A lower bound from overlapping impurity models for a 12-site piece of the triangular lattice in the attractive Hubbard model

The sites, with one orbital each, lie on a triangular grid:

       1       2   3
 4   5   6       7
   8   9  10  11
        12

The 18 nearest-neighbour bonds are 2–3, 4–5–6, 8–9–10–11, 1–5, 1–6, 2–7, 3–7, 4–8, 5–8, 5–9, 6–9, 6–10, 7–11, 9–12 and 10–12. The Hamiltonian is H = −t Σ hᵢⱼ + U Σ nᵢ↑nᵢ↓, where hᵢⱼ = Σσ (c†ᵢσ cⱼσ + h.c.) hops along a bond. Here t = 1 and U = −3, so energies are in units of t.

We bound E₀, the lowest energy of this finite lattice model with 12 electrons, by writing H as small impurity models plus free electrons.

Bounds are rounded outwards (lower ones down, upper ones up, after a tiny safety margin that can shift even round values). Gaps and their percentages come from the printed numbers.

The one-electron levels are −3.640, −2.225, −1.719, −0.965, −0.441, 0.510, 0.700, 1, 1.218, 1.520, 2 and 2.043, so 12 free electrons close a shell below a gap of 0.190. The best determinant found gives −27.161 and a Lanczos vector of spin 0 over 853,776 determinants gives E₀ ≤ −28.342. The difference, 1.181, serves as the correlation energy.

Let P be the spin-summed density matrix of free electrons at a temperature τ. For τ = 1, the best of seven tried for single sites, the chemical potential is 0.17 and the occupations, each rounded from its full value, are 1.96, 1.83, 1.74, 1.51, 1.30, 0.83, 0.74, 0.61, 0.52, 0.41, 0.28 and 0.27. In P, site i is tied to just one other orbital, its bath fᵢ ∝ Σ Pᵢⱼcⱼ over j ≠ i. Since −3n↑n↓ = −1.5(n − 1)² − 1.5(n − 1), we take from H, for each site, the two-orbital piece −1.5(nᵢ − 1)² − vΣσ(c†ᵢσfᵢσ + h.c.) + a(nᵢ − 1) + b(Σσ f†ᵢσfᵢσ − 1), with fᵢ normalized. What remains has no interaction, and the lowest energies of all the parts add up to a lower bound, although the fᵢ overlap. A piece's lowest energy is taken over all electron numbers. Below, fᵢ is row i of 100P, rounded and without its smallest entries, for the first of the equivalent sites; v, a and b are tuned; and the slack is the piece's mean in the symmetry-averaged trial state less its bound.

sites | fᵢ ∝ | v | a | b | energy ≥ | slack
1 | 37c₆ + 35c₅ − 8c₈ − 7c₉ − 5c₁₀ − 5c₁₂ − 4c₄ | 0.53 | −0.32 | −0.23 | −2.0600 | 0.075
2, 3 | 40c₃ + 37c₇ − 3c₁₁ − 2c₁₀ | 0.6 | −0.23 | −0.31 | −2.1724 | 0.063
4 | 38c₈ + 34c₅ − 7c₆ − 5c₉ − 4c₁ − 4c₁₀ − 3c₁₂ | 0.55 | −0.33 | −0.26 | −2.0901 | 0.121
5 | 35c₁ + 34c₄ + 33c₈ + 30c₆ + 26c₉ − 7c₁₀ − 6c₁₂ − 3c₁₁ | 0.84 | −0.05 | −0.37 | −2.6528 | 0.094
6 | 37c₁ + 31c₁₀ + 30c₅ + 28c₉ − 8c₈ − 7c₄ − 5c₁₂ − 2c₇ − 2c₁₁ | 0.55 | −0.25 | −0.32 | −2.0879 | 0.137
7 | 39c₁₁ + 37c₂ + 37c₃ − 2c₆ − 2c₉ − 2c₁₂ | 0.65 | −0.28 | −0.39 | −2.2628 | 0.087
8 | 38c₄ + 33c₅ + 32c₉ − 8c₁ − 8c₆ − 6c₁₀ − 2c₁₂ | 0.57 | −0.26 | −0.29 | −2.1158 | 0.112
9 | 35c₁₂ + 32c₈ + 31c₁₀ + 28c₆ + 26c₅ − 7c₁ − 5c₄ − 4c₁₁ − 2c₇ | 0.6 | −0.27 | −0.37 | −2.1765 | 0.141
10 | 37c₁₁ + 35c₁₂ + 31c₆ + 31c₉ − 7c₅ − 6c₈ − 5c₁ − 4c₄ − 2c₂ − 2c₃ | 0.69 | −0.22 | −0.31 | −2.3279 | 0.137
11 | 39c₇ + 37c₁₀ − 4c₉ − 3c₂ − 3c₃ − 3c₅ − 3c₁₂ − 2c₆ | 0.61 | −0.43 | −0.28 | −2.2101 | 0.066
12 | 35c₉ + 35c₁₀ − 6c₅ − 5c₁ − 5c₆ − 3c₄ − 3c₁₁ − 2c₇ − 2c₈ | 0.47 | −0.29 | −0.19 | −1.9801 | 0.073

The 12 pieces add up to at least −26.3088. H's one-body matrix less theirs has eigenvalues e = −0.7660, 0.3968, 0.4723, 0.4982, 0.5151, 0.5173, 0.5191, 0.5209, 0.6875, 0.8208, 1.2352 and 1.3729, and the remainder is Σ e(n − 1) over those orbitals. With 12 electrons Σ e(n − 1) is at least −3.523, so E₀ ≥ −3.523 − 26.3088 = −29.8318. The 12 pieces' slacks add up to 1.169, which is 78% of the 1.4898 between this and the upper bound. The pieces take so much hopping that the gap at the Fermi level shrinks from 0.190 to almost nothing in the remainder.

With P unrounded, τ sets how far the baths reach. A piece can also be a bond with its baths (orthogonalized to it and each other), any one-body terms and tuned shares of U. Each bound is found and verified in about 0.2 s for sites and 1.3 s for bonds, and gaps are shares of the correlation energy.

τ | neighbours' share of Σ Pᵢⱼ², i ≠ j | E₀ ≥ from 12 sites | gap | E₀ ≥ from 18 bonds | gap
0.1 | 85% | −30.412 | 175% | −29.177 | 71%
0.2 | 87% | −30.071 | 146% | −29.199 | 73%
0.3 | 89% | −29.967 | 138% | −29.183 | 71%
0.5 | 92% | −29.885 | 131% | −29.107 | 65%
0.7 | 95% | −29.840 | 127% | −29.055 | 60%
1 | 97% | −29.798 | 123% | −29.039 | 59%
2 | 99.6% | −29.857 | 128% | −29.108 | 65%

Without baths, the bounds and gaps are −34.963 (561%) for sites, −33.313 (421%) for bonds and −30.971 (223%) for triples. At best, −29.039 ≤ E₀ ≤ −28.342. At other U, the best of those temperatures give:

U | best determinant | E₀ ≤ | τ | E₀ ≥ from sites | gap | τ | E₀ ≥ from bonds | gap
−0.5 | −18.5609 | −18.6057 | 0.1 | −18.8809 | 614% | 0.1 | −18.6961 | 202%
−1 | −20.194 | −20.359 | 0.3 | −20.916 | 338% | 0.1 | −20.574 | 130%
−2 | −23.582 | −24.166 | 0.7 | −25.224 | 181% | 0.1 | −24.671 | 86%
−4 | −31.133 | −32.849 | 2 | −34.619 | 103% | 1 | −33.655 | 47%
−8 | −51.513 | −53.257 | 2 | −55.328 | 119% | 2 | −54.030 | 44%